Is there a gap in a four-state chain with the moves 12 ↔ 23 and 30 ↔ 33?

Each site of an infinite chain has the states |0⟩, |1⟩, |2⟩, |3⟩, and H = Σhᵢ, where hᵢ acts on 2 consecutive sites as P₁ + P₂, with orthogonal projectors on
P₁: |12⟩ − 2|23⟩
P₂: 3|30⟩ + |33⟩
Bound Δ, the infimum of the positive spectrum over all finite defects and domain walls between zero-energy states.

All bounds are rounded outwards (lower ones down, upper ones up). The percentage width comes from the printed bounds, as does the percentage after “at least”, which is rounded down.

The moves conserve the count N(2). Up to period 3, the repeating patterns on which no term acts are 0, 1, 2, 01, 02, 13, 001, 002, 011, 021, 022, 031, 032, 113 and 132.

Upper bounds. H maps a finite defect in such patterns only to other shapes and positions of it, and any positive level among these is at least Δ. A search of hundreds of defects for low levels gave these examples:
- …000 300 111…, …000 330 111…, …000 333 111… and …000 303 111… form a closed class, which stays in place. On it 10H = [[9,3,0,0], [3,10,3,0], [0,3,2,3], [0,0,3,9]]. Here there is 1 zero mode, and the next level is (10 − √10)/10 ≤ 0.6838.
- …000 11 222…, …000 123 222…, …000 233 222…, …000 230 222… and …000 120 222… form a closed class, which stays in place. On it 10H = [[2,−4,0,0,0], [−4,10,−4,0,0], [0,−4,9,3,0], [0,0,3,17,−4], [0,0,0,−4,2]]. Here there is 1 zero mode, and the next level is at most 0.09479, a root of 625x⁴ − 2500x³ + 3150x² − 1300x + 97.
- …000 11111 222… belongs to a closed class of 47 shapes, which stays in place. Here there is 1 zero mode, and the next level is at most 0.07903.
- …111 222… reaches more than 1000 shapes. Keeping 3, 10, 40, 200, 1000 of them, always adding the narrowest neighbour (widths up to 3, 4, 6, 9, 11), and minimizing ⟨H²⟩/⟨H⟩, which ignores zero modes, gives Δ ≤ 0.404, 0.101, 0.0840, 0.0743, 0.0699.

On 3 sites, h₁+h₂ splits the strings on which it acts into connected classes:
012 023 (and 8 more with this spectrum): [[1,−2], [−2,4]]/5, eigenvalues 0, 1
112 120 123 230 233: [[2,0,−4,0,0], [0,2,0,−4,0], [−4,0,10,0,−4], [0,−4,0,17,3], [0,0,−4,3,9]]/10, characteristic polynomial x(625x⁴ − 2500x³ + 3150x² − 1300x + 97), eigenvalues 0, 0.0948, 0.625, 1.37, 1.91
300 303 330 333: [[9,0,3,0], [0,9,0,3], [3,0,10,3], [0,3,3,2]]/10, characteristic polynomial x(x − 1)(10x² − 20x + 9), eigenvalues 0, (10 − √10)/10, 1, (10 + √10)/10

Lower bounds. Let εₘ be the least nonzero level of m consecutive terms with open ends. Terms more than 1 apart commute, so their products are ≥ 0, and ‖h‖ ≤ 1. Squaring the block and adding its translates, as Knabe did, then gives Δ ≥ (mεₘ − 1)/(m − 1), which no length below makes positive. More flexibly, a semidefinite program makes Σᵢⱼhᵢhⱼ/(m − |i − j|) − γΣhᵢ/m + Y⊗1 − 1⊗Y ≥ 0 on the block, where Y acts on the excited states of m − 1 terms, within each class of strings that they connect. Over all translates Y cancels and only distant products are missing, so H² ≥ γH and Δ ≥ γ.
m | largest matrix | εₘ ≥ | in the class of | unknowns in Y | γ | seconds
2 | 5 | 0.0947 | 112 | 2 | fails (≈ −0.16) | 0.01
3 | 11 | 0.0884 | 1112 | 25 | 0.0464 | 0.1
4 | 23 | 0.0832 | 11112 | 206 | 0.0619 | 0.7
5 | 47 | 0.0790 | 111112 | 1448 | 0.0625 | 5

What mattered at m = 5. Each version of that inequality is limited by a worst block state (uncertified), whose products at distance 0, 1, … add up to about the best γ, in units of its energy. With Y = 0 it has 27, 42, 21, 8, 2% of its energy on successive terms, whereas Y forces equal shares.
version | % of its energy in the leading parts of h | products by distance | γ
Y = 0 | P₁: 55, P₂: 45 | 1.000, −1.155, 0.009, 0.0003, ≈0 | none
no products beyond distance 1 | P₁: 58, P₂: 42 | 1.000, −1.092 | none
full | P₁: 67, P₂: 33 | 1.0000, −0.9776, 0.0381, 0.0019, 0.0001 | 0.0625

So 0.0625 ≤ Δ ≤ 0.0699, a width of 11% of the upper bound. The level ε₅ exceeds Δ by at least 13%.